Three lower bounds compared for a hindered plane rotor

(a) A plane rotor has H = −d²/dθ² + V with V = −(1/20) cos θ + (1/5) cos 2θ, on 2π-periodic functions and in units of its rotational constant. E₀ is its lowest energy. Bound E₀ by a solvable potential, by a factorization and by Temple's inequality.
(b) As in (a), with V = −cos θ + (1/5) cos 2θ.

Bounds are rounded outwards (lower ones down, upper ones up), and energy variances are rounded up. Gaps, percentages and ratios of misses come from the rounded numbers as printed.

(a) The ground state has no node, so work among states even in θ. With c = cos θ ∈ [−1, 1], V = 2c²/5 − c/20 − 1/5.

Without V, level n is n². Since
  V + 129/640 = 2c²/5 − c/20 + 1/640 = (2/5)(c − 1/16)² ≥ 0
min–max gives E₀ ≥ −129/640.

For real W(θ), integrating ‖ψ′ + Wψ‖² by parts gives H = A†A + U, with A = d/dθ + W and U = V + W′ − W². As A†A ≥ 0, E₀ ≥ inf U, and a number lies under U if the difference can be written with no negative term. With W = (bc + a) sin θ, U = b²c⁴ + 2abc³ + (a² − b² + 2b + 2/5)c² + (−2ab + a − 1/20)c − a² − b − 1/5, and inf U is largest near a = 0.0409 and b = −0.198. For W = (21/500 − c/5) sin θ,
  W′ = −2c²/5 + 21c/500 + 1/5 and W² = −c⁴/25 + 21c³/1250 + 9559c²/250000 − 21c/1250 + 441/250000
  U = c⁴/25 − 21c³/1250 − 9559c²/250000 + 11c/1250 − 441/250000
  U + 1/80 = (1/25)(c² − 21c/100 − 1/2)² + (c/2500 + 23/31250) ≥ 0
so E₀ ≥ −1/80 = −0.0125.

Let E₁ be the next level in this sector. Without V, level n is n². Since
  V + 129/640 = 2c²/5 − c/20 + 1/640 = (2/5)(c − 1/16)² ≥ 0
min–max gives E₁ ≥ 1 − 129/640 = 511/640 > 3/4. If E₁ ≥ ρ, then (H − E₀)(H − ρ) ≥ 0, so a state of mean energy η < ρ and variance σ² gives Temple's bounds η − σ²/(ρ − η) ≤ E₀ ≤ η.

For ψ = 1, (H + 1/5)ψ = 2c²/5 − c/20. Averaging over the normalized measure, ⟨cⁿ⁺²⟩/⟨cⁿ⟩ = (n + 1)/(n + 2) and odd moments vanish, so ⟨c²⟩ = 1/2 and ⟨c⁴⟩ = 3/8. Then
  (ψ, (H + 1/5)ψ) = ⟨2c²/5 − c/20⟩ = 1/5
  ‖(H + 1/5)ψ‖² = ⟨4c⁴/25 − c³/25 + c²/400⟩ = 3/50 + 1/800 = 49/800
so η = −1/5 + 1/5 = 0 and σ² = 49/800 − (1/5)² = 17/800. Thus E₀ ≥ −(17/800)/(3/4) = −17/600 > −0.0284.

So −0.0125 ≤ E₀ ≤ 0.0000, a gap of 6.4% of the zero-point energy (0.196). Numerically (uncertified) E₀ ≈ −0.00607. On the same scale the lower bounds −0.2016, −0.0125 and −0.0284 miss it by 100%, 3.3% and 11%, and the upper by 3.1%. Here the factorization comes 0.02233/0.00643 ≈ 3.5 times closer than Temple's inequality.

(b) With c = cos θ ∈ [−1, 1], V = 2c²/5 − c − 1/5.

Without V, level n is n². Since
  V + 4/5 = 2c²/5 − c + 3/5 = (1 − c)(3/5 − 2c/5) ≥ 0
min–max gives E₀ ≥ −4/5.

With W = (bc + a) sin θ, U = b²c⁴ + 2abc³ + (a² − b² + 2b + 2/5)c² + (−2ab + a − 1)c − a² − b − 1/5, and inf U is largest near a = 0.645 and b = −0.232. For W = (2/3 − c/4) sin θ,
  W′ = −c²/2 + 2c/3 + 1/4 and W² = −c⁴/16 + c³/3 − 55c²/144 − c/3 + 4/9
  U = c⁴/16 − c³/3 + 203c²/720 − 71/180
  U + 71/180 = c⁴/16 − c³/3 + 203c²/720 = c²(1 − c)(13/48 − c/16) + c²/90 ≥ 0
so E₀ ≥ −71/180 > −0.39445.

Without V, level n is n². Since
  V + 4/5 = 2c²/5 − c + 3/5 = (1 − c)(3/5 − 2c/5) ≥ 0
min–max gives E₁ ≥ 1 − 4/5 = 1/5.

For ψ = 1 + 3c/4 + c²/12, Hψ = c⁴/30 + 13c³/60 − c²/30 − 2c/5 − 11/30. Averaging over the normalized measure, ⟨cⁿ⁺²⟩/⟨cⁿ⟩ = (n + 1)/(n + 2) and odd moments vanish, so ⟨c²⟩ = 1/2, ⟨c⁴⟩ = 3/8, ⟨c⁶⟩ = 5/16 and ⟨c⁸⟩ = 35/128. Then
  ‖ψ‖² = ⟨c⁴/144 + c³/8 + 35c²/48 + 3c/2 + 1⟩ = 1/384 + 35/96 + 1 = 175/128
  (ψ, Hψ) = ⟨c⁶/360 + 31c⁵/720 + 139c⁴/720 + 19c³/120 − 131c²/360 − 27c/40 − 11/30⟩ = 1/1152 + 139/1920 − 131/720 − 11/30 = −1369/2880
  ‖Hψ‖² = ⟨c⁸/900 + 13c⁷/900 + 161c⁶/3600 − 37c⁵/900 − 59c⁴/300 − 119c³/900 + 83c²/450 + 22c/75 + 121/900⟩ = 7/23040 + 161/11520 − 59/800 + 83/900 + 121/900 = 19261/115200
so η = (−1369/2880)/(175/128) = −2738/7875 and σ² = (19261/115200)/(175/128) − (2738/7875)² < 0.00141. Thus E₀ ≥ −2738/7875 − 0.00141/(1/5 + 2738/7875) > −0.35026.

So −0.35026 ≤ E₀ ≤ −0.34768, a gap of 0.57% of the zero-point energy (0.452). Numerically (uncertified) E₀ ≈ −0.347987. On the same scale the lower bounds −0.80000, −0.39445 and −0.35026 miss it by 100%, 10% and 0.50%, and the upper by 0.068%. Here Temple's inequality comes 0.046463/0.002273 ≈ 20 times closer than the factorization.